Hydrogen in a hard sphere with a cubic field

In atomic units and without spin, H = ½p² − 1/r − 0.003(x⁴ + y⁴ + z⁴ − 3x²y² − 3y²z² − 3z²x²) in the continuum ball r < 4, with ψ = 0 at its wall. Enclose E, the lowest level with L_z ≡ 0 mod 4, even parity in y and even parity in z. Levels are counted within that sector.

Bounds are rounded outwards (lower ones and floors down, upper ones up). Gaps come from the printed numbers.

Split off U = −0.003(x⁴ + y⁴ + z⁴ − 3x²y² − 3y²z² − 3z²x²), which is at least −0.768 in the ball. The rest separates, and local energies bound its first levels:
level | orbital (m) | at least | with U = −0.768
1 | 1s | −0.4833 | −1.2513
2 | 2s | 0.4202 | −0.3478
3 | 3d (0) | 0.6213 | −0.1467
4 | 5g (0) | 1.7299 | 0.9619

Try f = (4 − r)Y(0, 0), where Y(ℓ, m) are normalized spherical harmonics with Condon–Shortley signs, taken real and going as cos mφ.
  (x⁴ + y⁴ + z⁴ − 3x²y² − 3y²z² − 3z²x²)Y(0, 0) = r⁴[(√35/21)Y(4, 4) + (1/3)Y(4, 0)], and ⟨r⁴⟩ = 640/21.
With ⟨½p²⟩ = 5/16 and ⟨1/r⟩ = 5/8, E ≤ 0.3125 − 0.625 ≤ −0.3125, and the variance is 0.1797. Temple's bound E ≥ ⟨H⟩ − variance/(ρ − ⟨H⟩) needs a floor ρ under level 2 but above ⟨H⟩, and −0.3478 is too low.

To raise it, replace U by sU − 0.768(1 − s), so that every level rises with s. A floor ρ for one level then stays valid at larger s. There, each negative root of (H − ρ)v = μ(H − ρ)²v in a basis gives a floor ρ + 1/μ for one of the levels below (Lehmann). With 100 polynomials, and each s chosen beforehand from their Ritz values:
s | floor used | new floors, from level 1 | seconds, given the matrices
1 | 0.9619 for level 4 | −0.4837, 0.4151, 0.5715 | 0.008
With ρ = 0.4151 as the floor for level 2, the single function f gives about −0.31250 − 0.1797/0.7276, so E ≥ −0.56.

Lehmann's lower bound is Temple's for the best mixture. Here it and Ritz's upper bound use polynomials in r, x, y and z that vanish at the wall, and Δ ≈ 0.899 is the distance to level 2.
degree | functions | Lehmann from −0.3478 | Lehmann from 0.4151 | Ritz | gap/Δ | seconds, given the matrices
1 | 1 | no bound | −0.56 | −0.31 | 0.28 | 0.005
2 | 2 | −2.2 | −0.56 | −0.43 | 0.14 | 0.006
3 | 4 | −0.88 | −0.520 | −0.477 | 0.048 | 0.005
4 | 6 | −0.530 | −0.4857 | −0.4828 | 0.0032 | 0.005
5 | 10 | −0.4887 | −0.48395 | −0.48357 | 4.2e-4 | 0.005
7 | 20 | −0.483676 | −0.4836603 | −0.4836582 | 2.3e-6 | 0.005
9 | 35 | −0.4836638 | −0.48365892 | −0.48365847 | 5.0e-7 | 0.009

The best function has ⟨x⁴ + y⁴ + z⁴ − 3x²y² − 3y²z² − 3z²x²⟩ ≈ 0.267 (f has 0), and its largest weights are 0.99981 on Y(0, 0), 1.1e-4 on Y(4, 0) and 7.6e-5 on Y(4, 4) (uncertified).

Scaling the applied field:
factor | steps in s | level 2's floor before | after | lower | upper
0.1 | 0 | 0.3434 | 0.3434 | −0.483270 | −0.483269
0.3 | 1 | 0.1898 | 0.3738 | −0.483301 | −0.483299
0.7 | 1 | −0.1174 | 0.4177 | −0.483457 | −0.483455
1 | 1 | −0.3478 | 0.4151 | −0.483659 | −0.483658
1.3 | 1 | −0.5782 | 0.4114 | −0.483939 | −0.483938